Two-electron density-matrix bounds for difluorodiazirine (CF₂N₂), (12e, 11o)

The model geometry is C2v, with these bond lengths in Å: each C–F 1.33; each C–N 1.41; N1–N2 1.24. Angle: F1–C–N1 121°. Dihedral: F1–C–N1–N2 about 107°. H is the Coulomb Hamiltonian of 12 electrons in the 11 natural orbitals of a ¹A₁ CASSCF/cc-pVDZ solution, with 13 inner orbitals (7 a₁, 1 a₂, 2 b₁, 3 b₂) kept full. This finite model is defined by its integrals in double precision, and its lower bounds say nothing about the continuum.

Orbitals (C2v labels; main atomic weights):
1 (b₁): mixed; N 2s 67%, N 2p 29%
2 (a₁): σ(C–F); F 2p 51%, C 2s 32%
3 (b₂): σ(C–F); F 2p 71%, C 2p 27%
4 (a₁): σ(C–N); N 2p 52%, C 2p 25%
5 (b₁): σ(C–N); N 2p 53%, C 2p 44%
6 (b₂): mixed; N 2p 93%
7 (a₂): mixed; N 2p 100%
8 (b₁): σ*(C–N); N 2p 46%, C 2p 44%
9 (a₁): σ*(C–F, C–N); C 2s 58%, N 2p 16%
10 (b₂): σ*(C–F); C 2p 58%, F 2p 21%
11 (a₁): σ*(C–F, C–N); C 2p 52%, N 2p 13%, non-valence 13%

The determinant Φ with occupations |22222200000⟩ lies at −345.5649 hartree. E is H's lowest singlet eigenvalue, in millihartree (mEh) from there, and −E will be called the correlation energy. How closely does each positivity condition bound E, and what does it forbid?

Energy bounds are rounded outwards (lower ones down, upper ones up). The gaps and percentages that follow come from the printed numbers, and are rounded down where marked ≥.

⟨H⟩ is linear in the one- and two-electron density matrices (the moments), so its minimum under conditions that every state obeys is a lower bound, here certified in interval arithmetic. The minimizing moments are called the optimum. With annihilators a, occupations n = a†a and their total N, ⟨B†B⟩ ≥ 0 for any linear combination B of monomials aa (D), a†a† (Q) or a†a (G). For aaa (T1) or a†aa (T2), the three-electron terms cancel in ⟨B†B + BB†⟩ ≥ 0. The moments are spin-invariant, and obey the sum rules ⟨X(N − 12)⟩ = ⟨XS_z⟩ = 0 for X = 1 or a†a. So the 12 electrons form 21 singlet and 45 triplet pairs, and the 10 holes 15 and 30. The 1,039 distinct moments fill blocks of these sizes.
operators | A₁ | A₂ | B₁ | B₂
D, Q, spin 0 | 23 | 13 | 15 | 15
D, Q, spin 1 | 12 | 13 | 15 | 15
G, spin 0 | 35 | 26 | 30 | 30
G, spin 1 | 35 | 26 | 30 | 30
T1, spin 1/2 | 114 | 106 | 110 | 110
T1, spin 3/2 | 37 | 48 | 40 | 40
T2, spin 1/2 | 346 | 319 | 333 | 333
T2, spin 3/2 | 151 | 154 | 150 | 150

H couples Φ by V = 176 mEh to a function with occupations |22222020000⟩ that lies Δ = 777 above it, so those two alone reach about Δ/2 − √(V² + Δ²/4) = −38. Full CI (15,436 ¹A₁ functions) gives a state Ψ with the leading weights |22222200000⟩ 0.902, |22222020000⟩ 0.033, |22220202000⟩ 0.0097, |22212111000⟩ 0.0048, |21122200110⟩ 0.0048, |22211201100⟩ 0.0043 and occupations 1.992, 1.980, 1.976, 1.973, 1.957, 1.917, 0.087, 0.043, 0.034, 0.021, 0.019. Ψ proves E ≤ −165.890 and is numerically exact, so a lower bound's gap to that is its own slack. Among cheaper upper bounds, CISD (138 functions) gives −154.2, CISDT (890 functions) gives −155.6 and CISDTQ (3,458 functions) gives −165.52.

In the ladder, Pauli caps each spin orbital at one electron. An eigenvalue is the least value of a condition's mean square over B with coefficients of norm 1, and the last column has those below −10⁻⁵ of the next two conditions, at each optimum.
conditions | E ≥ | gap | gap over −E | seconds | eigenvalues
D | −8648 | 8482.11 | 5113% | 0.4 | Q −4.5, G −27
D+Pauli | −6866 | 6700.11 | 4039% | 0.4 | Q −1.0, G −8.2
DQ | −1494 | 1328.11 | 801% | 0.4 | G −3.0, T1 −0.48
DG | −212.5 | 46.61 | 28% | 0.6 | Q −0.066, T1 −0.062
DQG | −196.3 | 30.41 | 18% | 0.7 | T1 −0.010, T2 −0.019
DQG+T1 | −178.64 | 12.75 | 7.7% | 1.8 | T2 −0.0080
DQG+T2 | −166.881 | 0.991 | 0.60% | 17 | –
DQG+T1+T2 | −166.881 | 0.991 | 0.60% | 19 | –

D alone lets orbital 2 [σ(C–F)] hold 5.36 electrons, and Pauli closes 21% of the D gap.

The D+Pauli optimum violates Q, for example on orbital 3 [σ(C–F)]. For B = a†₃↑a†₃↓, B†B = (1−n₃↑)(1−n₃↓) = 1 − n₃↑ − n₃↓ + n₃↑n₃↓ has the mean 0.006 in Ψ, but −0.977 in that optimum. In all, Q closes 80% of the D+Pauli gap. Imposing this inequality alone gives E ≥ −6686, or 3.4% of the gain from Q.

The DQ optimum violates G, for example on orbitals 5 [σ(C–N)], 6 [mixed] and 8 [σ*(C–N)]. Take B₁ = a†₅↑a₆↓ and B₂ = a†₈↑a₆↓.
rounded mean of | Ψ | DQ
B₁†B₁ = (1−n₅↑)n₆↓ = n₆↓ − n₅↑n₆↓ | 0.019 | −0.183
B₂†B₂ = n₆↓(1−n₈↑) = n₆↓ − n₆↓n₈↑ | 0.940 | −0.189
B₁†B₂ = −n₆↓a†₈↑a₅↑ | −0.001 | 0.661
The last column's −0.189 for B₂ is already impossible, and the cross term makes it worse. For B = B₁ − B₂, ⟨B†B⟩ = −0.183 − 0.189 − 2×0.661 = −1.694, against 0.961 in Ψ. In all, G closes 98% of the DQ gap. Imposing this 2×2 block alone gives E ≥ −1471, or 1.8% of the gain from G. All of G on these 3 orbitals gives E ≥ −1453, or 3.2% of that gain.

The DG optimum violates Q, for example on orbitals 1 [mixed], 5 [σ(C–N)] and 8 [σ*(C–N)]. Take B₁ = a†₈↑a†₈↓, B₂ = a†₅↑a†₅↓ and B₃ = a†₁↑a†₁↓.
rounded mean of | Ψ | DG
B₁†B₁ = (1−n₈↑)(1−n₈↓) = 1 − n₈↑ − n₈↓ + n₈↑n₈↓ | 0.969 | 0.965
B₂†B₂ = (1−n₅↑)(1−n₅↓) = 1 − n₅↑ − n₅↓ + n₅↑n₅↓ | 0.013 | 0.020
B₃†B₃ = (1−n₁↑)(1−n₁↓) = 1 − n₁↑ − n₁↓ + n₁↑n₁↓ | 0.003 | 0.009
B₁†B₂ = a₈↓a₈↑a†₅↑a†₅↓ = a†₅↑a†₅↓a₈↓a₈↑ | −0.101 | −0.119
B₁†B₃ = a₈↓a₈↑a†₁↑a†₁↓ = a†₁↑a†₁↓a₈↓a₈↑ | −0.013 | −0.071
B₂†B₃ = a₅↓a₅↑a†₁↑a†₁↓ = a†₁↑a†₁↓a₅↓a₅↑ | 0.002 | −0.016
For B = B₁ + 4B₂ + 4B₃, the last column gives ⟨B†B⟩ = 0.965 + 16×0.020 + 16×0.009 − 8×0.119 − 8×0.071 − 32×0.016 = −0.603, against 0.377 in Ψ. In all, Q closes 35% of the DG gap. Imposing this 3×3 block alone gives E ≥ −212.1, or 2.5% of the gain from Q. All of Q on these 3 orbitals gives E ≥ −211.4, or 6.8% of that gain.

The DQG optimum violates T1, for example on orbitals 2 [σ(C–F)], 5 [σ(C–N)], 8 [σ*(C–N)] and 9, 11 [σ*(C–F, C–N)]. Take B₁ = a₁₁↑a₉↑a₅↓ and B₂ = a₁₁↑a₈↑a₂↓ (braces are anticommutators).
rounded mean of | Ψ | DQG
{B₁†, B₁} = n₅↓n₉↑n₁₁↑ + (1−n₅↓)(1−n₉↑)(1−n₁₁↑) = 1 − n₅↓ − n₉↑ − n₁₁↑ + n₅↓n₉↑ + n₅↓n₁₁↑ + n₉↑n₁₁↑ | 0.0156 | 0.0167
{B₂†, B₂} = n₂↓n₈↑n₁₁↑ + (1−n₂↓)(1−n₈↑)(1−n₁₁↑) | 0.0068 | −0.0008
{B₁†, B₂} = [n₁₁↑ + (1−n₁₁↑)]a†₅↓a†₉↑a₈↑a₂↓ = a†₅↓a†₉↑a₈↑a₂↓ | −0.0041 | −0.0063
The last column's −0.0008 for B₂ is already impossible, and the cross term makes it worse. For B = B₁ + 2B₂, ⟨B†B + BB†⟩ = 0.0167 − 4×0.0008 − 4×0.0063 = −0.0117, against 0.0264 in Ψ. In all, T1 closes 58% of the DQG gap. Imposing this 2×2 block alone gains next to nothing. All of T1 on these 5 orbitals gives E ≥ −195.8, or 2.8% of the gain from T1.

The DQG optimum violates T2, for example on orbitals 2 [σ(C–F)], 5 [σ(C–N)] and 10 [σ*(C–F)]. Take B₁ = a†₂↓a₁₀↓a₅↑ and B₂ = a†₅↓a₁₀↓a₂↑.
rounded mean of | Ψ | DQG
{B₁†, B₁} = (1−n₂↓)n₅↑n₁₀↓ + n₂↓(1−n₅↑)(1−n₁₀↓) = n₂↓ − n₂↓n₅↑ − n₂↓n₁₀↓ + n₅↑n₁₀↓ | 0.0213 | 0.0213
{B₂†, B₂} = n₂↑(1−n₅↓)n₁₀↓ + (1−n₂↑)n₅↓(1−n₁₀↓) | 0.0057 | −0.0003
{B₁†, B₂} = −[n₁₀↓ + (1−n₁₀↓)]a†₅↑a†₅↓a₂↓a₂↑ = −a†₅↑a†₅↓a₂↓a₂↑ | −0.0023 | −0.0069
The last column's −0.0003 for B₂ is already impossible, and the cross term makes it worse. For B = B₁ + 2B₂, ⟨B†B + BB†⟩ = 0.0213 − 4×0.0003 − 4×0.0069 = −0.0075, against 0.0349 in Ψ. In all, T2 closes 97% of the DQG gap. Imposing this 2×2 block alone gains next to nothing. All of T2 on these 3 orbitals gains next to nothing.

The DQG+T1 optimum violates T2, for example on orbitals 1, 6, 7 [mixed] and 9 [σ*(C–F, C–N)]. Take B₁ = a†₁↓a₉↑a₆↑ and B₂ = a†₁↓a₇↑a₁↑.
rounded mean of | Ψ | DQG+T1
{B₁†, B₁} = (1−n₁↓)n₆↑n₉↑ + n₁↓(1−n₆↑)(1−n₉↑) = n₁↓ − n₁↓n₆↑ − n₁↓n₉↑ + n₆↑n₉↑ | 0.03972 | 0.03968
{B₂†, B₂} = n₁↑(1−n₁↓)n₇↑ + (1−n₁↑)n₁↓(1−n₇↑) | 0.00051 | −0.00001
{B₁†, B₂} = [(1−n₁↓) + n₁↓]a†₆↑a†₉↑a₇↑a₁↑ = a†₆↑a†₉↑a₇↑a₁↑ | −0.00274 | −0.00340
The last column's −0.00001 for B₂ is already impossible, and the cross term makes it worse. For B = B₁ + 8B₂, ⟨B†B + BB†⟩ = 0.03968 − 64×0.00001 − 16×0.00340 = −0.01536, against 0.02852 in Ψ. In all, T2 closes 92% of the DQG+T1 gap. Imposing this 2×2 block alone gives E ≥ −178.61, or 0.3% of the gain from T2. All of T2 on these 4 orbitals gives E ≥ −178.53, or 0.9% of that gain.

The optima's moments, here and above, are uncertified. In this selection, n with no arrow counts both spins, and S is an orbital's spin.
rounded mean of | Ψ | DQG+T1+T2 | DQG+T1 | DQG | DQ
n₁ | 1.992 | 1.992 | 1.989 | 1.987 | 1.216
n₂ | 1.980 | 1.980 | 1.979 | 1.973 | 1.566
n₃ | 1.976 | 1.976 | 1.974 | 1.972 | 1.333
n₄ | 1.973 | 1.972 | 1.970 | 1.969 | 1.429
n₅ | 1.957 | 1.955 | 1.944 | 1.943 | 1.212
n₆ | 1.917 | 1.916 | 1.915 | 1.911 | 1.210
n₇ | 0.087 | 0.088 | 0.098 | 0.104 | 1.000
n₈ | 0.043 | 0.044 | 0.048 | 0.053 | 0.865
n₉ | 0.034 | 0.034 | 0.040 | 0.038 | 0.852
n₁₀ | 0.021 | 0.022 | 0.023 | 0.027 | 0.706
n₁₁ | 0.019 | 0.020 | 0.020 | 0.025 | 0.611
a†₇↑a†₇↓a₆↓a₆↑ | −0.182 | −0.182 | −0.185 | −0.185 | 0.000
a†₈↑a†₈↓a₅↓a₅↑ | −0.101 | −0.102 | −0.103 | −0.108 | −0.112
a†₁₀↑a†₁₀↓a₃↓a₃↑ | −0.053 | −0.054 | −0.058 | −0.067 | −0.065
S₆·S₇ | −0.006 | −0.006 | −0.006 | −0.007 | −0.006
S₈·S₉ | −0.005 | −0.005 | −0.005 | −0.003 | 0.100

So −166.881 ≤ E ≤ −165.890. CISD provably holds at least 154.2/196.3 ≥ 78.5% of the correlation energy by DQG, and 154.2/166.881 ≥ 92.4% by DQG+T1+T2.